Quantum Max Cut on a graph with 10 vertices and 15 edges

On 10 qubits, hᵢⱼ = (1 − SWAPᵢⱼ)/2 projects on a singlet. Bound the top eigenvalue λ of Σ hᵢⱼ over the 15 edges 1–2, 1–8, 2–3, 2–4, 3–4, 3–10, 4–5, 5–6, 6–7, 6–8, 6–9, 7–8, 7–9, 8–9, 9–10.

Bounds are rounded outwards (lower ones down, upper ones up). Percentages come from the printed bounds, and the share of λ that the matching achieves is rounded down.

Any state's score bounds λ from below. A maximum cut, {1,4,6,7,10} | {2,3,5,8,9}, misses 2–3, 6–7, 8–9, and scores 12/2 as a product state. Singlets on the matching 1–2, 3–10, 4–5, 6–9, 7–8 leave 1/4 on the other edges, and score 5 + 10/4 = 7.5.

From above, a star of d edges has Σh ≤ (d+1)/2, so the positive parts of 2⟨h⟩ − 1 form a fractional matching. Its dual, yᵢ + yⱼ ≥ 1 with y = 1/2 on every vertex, gives λ ≤ (15 + 5)/2 = 10.

Squares of Hermitian operators are nonnegative, and expand by h² = h and {hᵢⱼ, hᵢₖ} = (hᵢⱼ + hᵢₖ − hⱼₖ)/2. Images are under the 6 symmetries generated by (3 4)(5 10)(6 9) and (1 5)(2 4)(6 8).
  (7 − 5h₁,₂ − 4h₁,₈)² = 49 − 35h₁,₂ − 30h₁,₈ − 10h₂,₈, weight 9, 3 images
  (5 − h₁,₈ − 3(h₆,₈ + h₇,₈ + h₈,₉))² = 25 − 4.5(h₁,₈ + h₆,₇ + h₆,₉ + h₇,₉) − 10.5(h₆,₈ + h₇,₈ + h₈,₉) − 1.5(h₁,₆ + h₁,₇ + h₁,₉), weight 10, 3 images
  (3 − 2(h₂,₃ + h₂,₄ + h₃,₄))² = 9 − 6(h₂,₃ + h₂,₄ + h₃,₄), weight 52
  (3 − 2(h₆,₇ + h₆,₈ + h₇,₈))² = 9 − 6(h₆,₇ + h₆,₈ + h₇,₈), weight 10, 3 images
The weighted sum is ≥ 0, with constant 3×9×49 + 3×10×25 + 52×9 + 3×10×9 = 2811. Dropping non-edges, each coefficient of −h should reach 315:
  1–2, 3–10, 4–5: 9×35 = 315
  1–8, 5–6, 9–10: 9×30 + 10×4.5 = 315
  2–3, 2–4, 3–4: 52×6 = 312, short by 3 each
  6–7, 7–8, 7–9: 2×10×4.5 + 10×10.5 + 2×10×6 = 315
  6–8, 6–9, 8–9: 2×10×10.5 + 10×4.5 + 10×6 = 315
Since h ≤ 1, λ ≤ (2811 + 9)/315 < 8.9524.

Diagonalization certifies 8.26038 ≤ λ ≤ 8.26039. Measured from the lower end, the stars are 21% off and these squares 8.4%. At level k of a hierarchy, a semidefinite program finds the best sum of squares of degree-k polynomials in Paulis or swaps:
  Pauli level 1 (12 moments): λ ≤ 10.8270, 31% off
  swap level 1 (132 moments): λ ≤ 8.4873, 2.7% off
  Pauli level 2 (132 moments): λ ≤ 8.3268, 0.80% off
  swap level 1 plus products of two edges (420 moments, 0.3 s): λ ≤ 8.26067, 0.0035% off

Uncertified ⟨h⟩ at swap level 1 (in brackets, one of several top eigenstates, symmetrized), for one edge of each symmetry class: 0.77 (0.79) on 1–2, 0.66 (0.63) on 1–8, 0.48 (0.44) on 2–3, 0.51 (0.48) on 6–7, 0.41 (0.41) on 6–8. The relaxation puts 12.023 on the 36 pairs within {1…6,8,9,10}, where a total spin ≥ 1/2 allows (9 − 1)(9 + 3)/8 = 12. That constraint alone gains almost nothing.

Total spin 5 scores 0. For each lower total spin S, the top eigenvalue, and its bound from swap level 1 with ⟨hS²⟩ = S(S+1)⟨h⟩ imposed:
  S = 4, irrep [9,1], dimension 10 − 1 = 9: x/2 ≈ 2.689, where x³ − 11x² + 36x − 31 = 0; bound 2.800
  S = 3, irrep [8,2], dimension 45 − 10 = 35: 4.916; bound 5.253
  S = 2, irrep [7,3], dimension 120 − 45 = 75: 6.771; bound 6.999
  S = 1, irrep [6,4], dimension 210 − 120 = 90: 7.788; bound 8.110
  S = 0, irrep [5,5], dimension 252 − 210 = 42: 8.260; bound 8.463
Only S = 0 has a bound reaching λ.

By the printed squares alone, the matching achieves 7.5/8.9524 ≥ 83.7% of λ.